One electron on the bare nuclei of C₄H₃NOS (SMILES O=Nc1cccs1)

The 10 nuclei of C₄H₃NOS are fixed by this idealized Z-matrix, in bohr and degrees:
O1
N2 O1 2.35
C3 N2 2.8 O1 115
C4 C3 2.6 N2 126 O1 0
C5 C4 2.7 C3 112 N2 180
C6 C5 2.6 C4 112 C3 0
S7 C6 3.25 C5 112 C4 0
H8 C4 2.05 C3 124 N2 0
H9 C5 2.05 C4 125 C3 180
H10 C6 2.05 C5 128 C4 180
One nonrelativistic electron in ℝ³ has H = −½Δ − Σ Zᵢ/rᵢ in atomic units. We enclose the deepest levels of this ion, C₄H₃NOS⁵⁷⁺.

Bounds are rounded outwards (lower ones down, upper ones up). Percentages come from the printed numbers.

Near a nucleus Z, the other 9 attract by Φ + U₁ + U₂ + …, where the multipole Uₗ has the angular mean square (Mₗrˡ)²/(2l+1), so M₁ is the field. Its 1s level should be near e = −Z²/2 − Φ. Distances are shown rounded, but all sums use them unrounded.
S7: Φ = 8/7.34 + 7/5.27 + 6/3.23 + 2×6/4.86 + 6/3.25 + 1/6.83 + 1/6.84 + 1/4.63 ≈ 9.099, so e ≈ −137.099. The fields, 0.58 from C3, 0.57 from C6, 0.25 from C4, 0.25 from C5 and 5 more, combine to M₁ = 1.52; M₂ = 0.274 and M₃ = 0.088.

Cutting space into disjoint balls and their exterior, with Neumann conditions, lowers every level. For a nucleus alone in a ball of radius d, the slopes of hydrogen's regular s and p solutions at Zd give floors, in units of Z²: S (d = 0.9) has its first two levels above −0.501×256 and −0.127×256; O (d = 0.7) has no level under −0.503×64; N (d = 0.7) has no level under −0.508×49; C (d = 0.7) has no level under −0.522×36; H (d = 0.6) has no level under −2.557. In S7's ball the others attract by at most Σ Z/(distance − 0.9) ≈ 8/6.44 + 7/4.37 + 6/2.33 + 2×6/3.96 + 6/2.35 + 1/5.93 + 1/5.94 + 1/3.73, which rounds up to 11.7. The exterior's potential is harmonic, so it is lowest on some ball's surface. For each ball, here are that attraction, the floors under its first two levels, and the floor under the potential on its surface.
ball | others | first | second | surface
O1 | 11.6 | −43.8 | – | −23.1
N2 | 15.0 | −39.9 | – | −25.0
C3 | 18.8 | −37.6 | – | −27.4
C4 | 16.3 | −35.1 | – | −24.9
C5 | 15.2 | −34.0 | – | −23.8
C6 | 15.9 | −34.7 | – | −24.5
S7 | 11.7 | −140.0 | −44.3 | −29.5
H8 (the worst H) | 14.8 | −17.4 | – | −16.5
So at most one level lies under ρ = −44.3, set by S7's second level, and the ground energy is at least −140, against −1682 for the united atom. The balls tried give no ρ a full hartree above the 1s levels of C, N and O, so those aren't enclosed.

With that count, Temple's lower bound lies about σ²/(−44.3 − e) under the energy of a trial function with variance σ². A plain 1s has σ² ≈ M₁²/Z² + 9M₂²/2Z⁴ + 45M₃²/Z⁶. The factor 1 + Σ Uₗ(1/(lZ²) + r/((l+1)Z)), over l ≤ L, cancels those multipoles and gains about 9M₁²/4Z⁴ + 15M₂²/2Z⁶ + 525M₃²/8Z⁸.
S7: σ² ≈ 1.52²/256 + 0.274²/14564 + 0.088²/372827 ≈ 0.0090, and with every remainder bounded it is at most 0.0091, costing 0.0091/92.8 = 9.8×10⁻⁵. Polarizing gains 7.9×10⁻⁵ + 3.4×10⁻⁸ + 1.2×10⁻¹⁰, and leaves σ² ≤ 5.6×10⁻⁶, 6.8×10⁻⁸, 4.6×10⁻⁸ for L = 1, 2, 3.

Temple's and Ritz's bounds take 90 ms of interval arithmetic. The table has the level's enclosure without polarization, its widths before rounding as L grows, and the best enclosure.
level | near | L=0 | widths at L=1, 2, 3 | best | width/Φ
1 | S7 | [−137.099501, −137.099402] | 6×10⁻⁸, 7×10⁻¹⁰, 4×10⁻¹⁰ | [−137.099481935, −137.099481933] | 2×10⁻⁸%

To more digits S7's e is in [−137.0994024, −137.0994023], so level 1 lies between 7.95×10⁻⁵ and 7.97×10⁻⁵ below it. The balls' −140 was 2.1% too low.